49 particles with the logarithmic repulsion −ln r in a periodic 2D cell

49 identical classical particles lie in a periodic cell of area 49, which is a 60° rhombus. They and their images interact by v(r) = −ln r, in a uniform neutralizing background. Enclose e₀, the least value of the energy per particle e.

Bounds, including the one on the difference from the infinite crystal, are rounded outwards (lower ones down, upper ones up). Gaps come from the printed bounds.

The edges are 7.522, 7.522, and the wave exp(2πik·x) with indices (n₁ n₂) has k² = q/42.435, where q = n₁² + n₂² − n₁n₂. Take Ewald's split v = s + w with s = ½E₁(πr²), and let a hat denote the Fourier transform. Then e = b + ½ Σ s(r) + ½ Σ m ŵ(k). The first sum is over a particle's partners and images, averaged over particles, and the second over k ≠ 0, with m = |Σ exp(2πik·x)|²/2401. The constant is b = [−ŝ(0) − w(0)]/2 = −0.68048639. Both sums are nonnegative, so e₀ ≥ −0.6805.

A Bravais lattice fits if its reciprocal basis has integer indices with determinant ±49. The best found are:
basis | q | first three r (partners) | ½ Σ s | ½ Σ m ŵ | e, at most
(3 8) (8 5) | 49, 49 | 1.075 (6), 1.861 (6), 2.149 (6) | 0.00893432 | 0.01099335 | −0.6605587
(1 7) (7 0) | 43, 49 | 1.007 (2), 1.075 (2), 1.159 (2) | 0.00960 | 0.01192 | −0.65896
(5 7) (7 0) | 39, 49 | 0.959 (2), 1.075 (2), 1.257 (2) | 0.01113 | 0.01404 | −0.65531
(4 7) (7 0) | 37, 49 | 0.934 (2), 1.075 (2), 1.364 (2) | 0.01237 | 0.01578 | −0.65233
None of 304 numerical descents beats the first.

Following Delsarte and Yudin, move a function g(x) = Σ g_k cos(2πk·x)/49 from the first sum to the second. Both stay nonnegative if g lies below s summed over images and g_k ≥ −ŵ(k), and the bound rises by [g₀ − g(0)]/2. Linear programs find g, and Taylor bounds on boxes prove the inequality. Gaps are relative to the 0.0199 between b and the upper bound. Unused waves have g_k = 0, so their ½ Σ m ŵ is dropped, which is listed for the best trial on the same scale. The relaxed (dual) optimum can give an unused wave an impossible m ≤ −0.002, and the first with k² < 5.5 is named.
q up to | waves | lower bound | gap | dropped | violated | seconds
13 | 54 | −0.6785 | 90% | 55% | m(4 4) = −0.37 | 0.2
28 | 108 | −0.6734 | 65% | 55% | m(6 5) = −0.29 | 0.1
43 | 162 | −0.6718 | 56% | 55% | m(9 6) = −0.068 | 0.1
93 | 348 | −0.660741 | 0.92% | under 0.1% | m(11 8) = −0.17 | 0.5 (second of two passes)
139 | 510 | −0.6605615 | 0.014% | under 0.1% | m(17 11) = −0.0030 | 1.0 (second of two passes)
211 | 768 | −0.6605606 | 0.0095% | under 0.1% | – | 1.9
So −0.6605606 ≤ e₀ ≤ −0.6605587. The smallest gaps also reflect the solver's tolerance, which tightens from row to row.

Some waves of the best certificate, with m averaged over those related by symmetry (uncertified; 0 means zero within the solvers' tolerance):
indices | number | q | k | ŵ | ŵ + g_k | m, relaxed | m, trial
(1 1) | 6 | 1 | 0.154 | 6.27 | 6.27 | 0 | 0
(2 1) | 6 | 3 | 0.266 | 1.80 | 1.80 | 0 | 0
(2 2) | 6 | 4 | 0.307 | 1.26 | 1.25 | 0 | 0
(5 5) | 6 | 25 | 0.768 | 0.0424 | 0.0281 | 0 | 0
(6 3) | 6 | 27 | 0.798 | 0.0339 | 0.0202 | 0 | 0
(6 4) | 12 | 28 | 0.812 | 0.0303 | 0.0171 | 0 | 0
(6 5) | 12 | 31 | 0.855 | 0.0220 | 0.0101 | 0 | 0
(6 6) | 6 | 36 | 0.921 | 0.0131 | 0.00375 | 0 | 0
(7 4) | 12 | 37 | 0.934 | 0.0118 | 0.00295 | 0 | 0
(7 5) | 12 | 39 | 0.959 | 0.00965 | 0.0018 | 0 | 0
(7 6) | 12 | 43 | 1.007 | 0.00651 | 0.00046 | 0 | 0
(8 4) | 6 | 48 | 1.064 | 0.00403 | 3.5×10⁻⁸ | 0 | 0
(7 7) | 6 | 49 | 1.075 | 0.00366 | 0 | 0.998 | 0
(8 5) | 12 | 49 | 1.075 | 0.00366 | 0 | 0.0011 | 0.50
(8 6) | 12 | 52 | 1.107 | 0.00276 | 1.0×10⁻⁷ | 0 | 0
(8 7) | 12 | 57 | 1.159 | 0.00174 | 0.00025 | 0 | 0
(9 5) | 12 | 61 | 1.199 | 0.00121 | 0.00044 | 0 | 0
(9 6) | 12 | 63 | 1.218 | 0.00101 | 0.00056 | 0 | 0
(8 8) | 6 | 64 | 1.228 | 0.000924 | 0.00060 | 0 | 0
(9 7) | 12 | 67 | 1.257 | 0.000707 | 0.00069 | 0 | 0

The infinite triangular crystal has e = −0.6605587. The trial matches that, and nothing in this cell is more than 1.9×10⁻⁶ lower.